O(6) quantum rotors on the square bilayer

Each site of the infinite square bilayer (one layer directly above the other) has a unit vector n with 6 components, whose squared angular momentum L² has levels l(l + 4). A site has 4 in-plane bonds and 1 interlayer bond.
H = ½ Σ L_i² − 3 Σ_in-plane n_i·n_j − 3 Σ_interlayer n_i·n_j.
Bound the ground-state energy per site, e.

Bounds are rounded outwards (lower ones down, upper ones up). Gaps come from the printed bounds.

Write the coupling as −(15/2)n·γn, where the matrix γ has 0.2 on in-plane bonds and 0.2 on interlayer bonds. Then −1 ≤ γ ≤ 1, and dropping L² gives e ≥ −15/2. Next give each bond the share |γ_ij| of its ends' kinetic energy. Its ground state is rotation invariant, and there it is |γ_ij| times the pendulum L² − 15 cos θ, with cos θ = n_i·n_j, which is tridiagonal on the zonal harmonics C_l, since cos θ C_l = ((l + 4)C_(l+1) + l C_(l−1))/(2l + 4). Its off-diagonal entries are negative, so putting any positive numbers in place of the C_l bounds it by the least ratio of a row's value to its C_l. Successive ratios C_l/C_(l−1) = 0.35, 0.248, 0.186, 0.184, 1, 1, … give at least −5.25. The shares add up to ½ per site, so e ≥ −2.625.

Completing a square gives L_i² ≥ div F_i − F_i² for any tangent field F_i. For a matrix B = b(γ), let F_i be the part of (Bn)_i tangent to the sphere, and s = n_i·(Bn)_i. Then L_i² ≥ 5(B_ii − s) + s² − (Bn)_i², and s² − 5s ≥ −25/4. What is left of H is a quadratic form in unit vectors, which its extreme eigenvalue bounds, so
e ≥ (5/2) tr b − 25/8 − ½ max(b² + 15γ),
with the trace taken per site and the maximum over −1 ≤ γ ≤ 1. Closed walks, with steps u = 0.2 and v = 0.2, give tr γ² = 4u² + v² = 0.2, tr γ⁴ = 36u⁴ + 24u²v² + v⁴ = 0.0976 and tr γ⁶ = 400u⁶ + 540u⁴v² + 60u²v⁴ + v⁶ = 0.064064, while tr γ = tr γ³ = tr γ⁵ = 0.
b = 3.64 − 2.06γ has tr b = 3.64 and b² + 15γ = 13.2496 + 0.0032γ + 4.2436γ² ≤ 17.497, so e ≥ −2.774.
b = 3.94 − 2.12γ − 0.98γ² has tr b = 3.744 and b² + 15γ = 15.5236 − 1.7056γ − 3.228γ² + 4.1552γ³ + 0.9604γ⁴ ≤ 15.706, so e ≥ −1.618.
b = 3.91 − 1.92γ − 0.89γ² − 0.56γ³ has tr b = 3.732 and b² + 15γ = 15.2881 − 0.0144γ − 3.2734γ² − 0.9616γ³ + 2.9425γ⁴ + 0.9968γ⁵ + 0.3136γ⁶ ≤ 15.292, so e ≥ −1.441.
The spherical model's b = √(15 − 15γ) has tr b ≥ 3.7484 by Gauss quadrature, so e ≥ −1.254, which is the spin-wave energy less 25/8, but for rounding and the error of that quadrature.

From above, independent rotors with |ψ|² = exp(κ cos θ) have ⟨cos θ⟩ = m(κ) = I₃(κ)/I₂(κ) and energy (5/8)κm − (15/2)m². At κ = 4.9, m = 0.5839 and e ≤ −0.768. Let |ψ|² be the distribution of the directions of Gaussian vectors, each component with covariance R = (15 + 0.1 − 15γ)^(−1/2), plus 0.051 in every entry. Their correlation ρ ≥ 0.29087 and 0.29725 across bonds gives ⟨n_i·n_j⟩ = (75π/256)ρ ₂F₁(½, ½; 4; ρ²) ≥ 0.26915 and 0.27512. The kinetic energy is ⅛ of the Fisher information under rotations, which forgetting the lengths can't raise. So it is at most (15/4)(R_ii (R⁻¹)_ii − 1) ≤ 1.2144, and e ≤ 1.2144 − 6 × 0.26915 − 3/2 × 0.27512 ≤ −0.813.

The table collects the lower bounds, by the degree of b. Gaps to −0.813 are relative to the best trial state's |e|, 0.813.
method | e ≥ | gap | seconds
single bonds | −2.625 | 223% | –
degree 1 | −2.774 | 241% | 0.004
degree 2 | −1.618 | 99% | 0.009
degree 3 | −1.441 | 77% | 0.007
degree 5 | −1.311 | 61% | 0.02
degree 8 | −1.273 | 57% | 0.06
square root | −1.254 | 54% | 0.1
So −1.254 ≤ e ≤ −0.813. Second-order perturbation theory gives −(2 × 9 + 1/2 × 9)/30 ≈ −0.750, above a trial state. Spin waves give −15/2 + 5/2 × 3.749 ≈ 1.87, above a trial state.

With N components, the coupling scaled as N(N − 1), and the better lower bound's gap relative to the size of the upper bound:
N | factor | e ≥ (bonds) | e ≥ (square root) | e ≤ | state | gap
2 | 1/15 | −0.190 | −0.142 | −0.070 | product | 103%
3 | 0.2 | −0.548 | −0.324 | −0.181 | product | 79%
5 | 2/3 | −1.77 | −0.88 | −0.53 | product | 66%
9 | 2.4 | −6.22 | −2.78 | −2.08 | Gaussian | 34%
16 | 8 | −20.46 | −8.61 | −7.33 | Gaussian | 17%
32 | 496/15 | −83.83 | −34.03 | −31.39 | Gaussian | 8.4%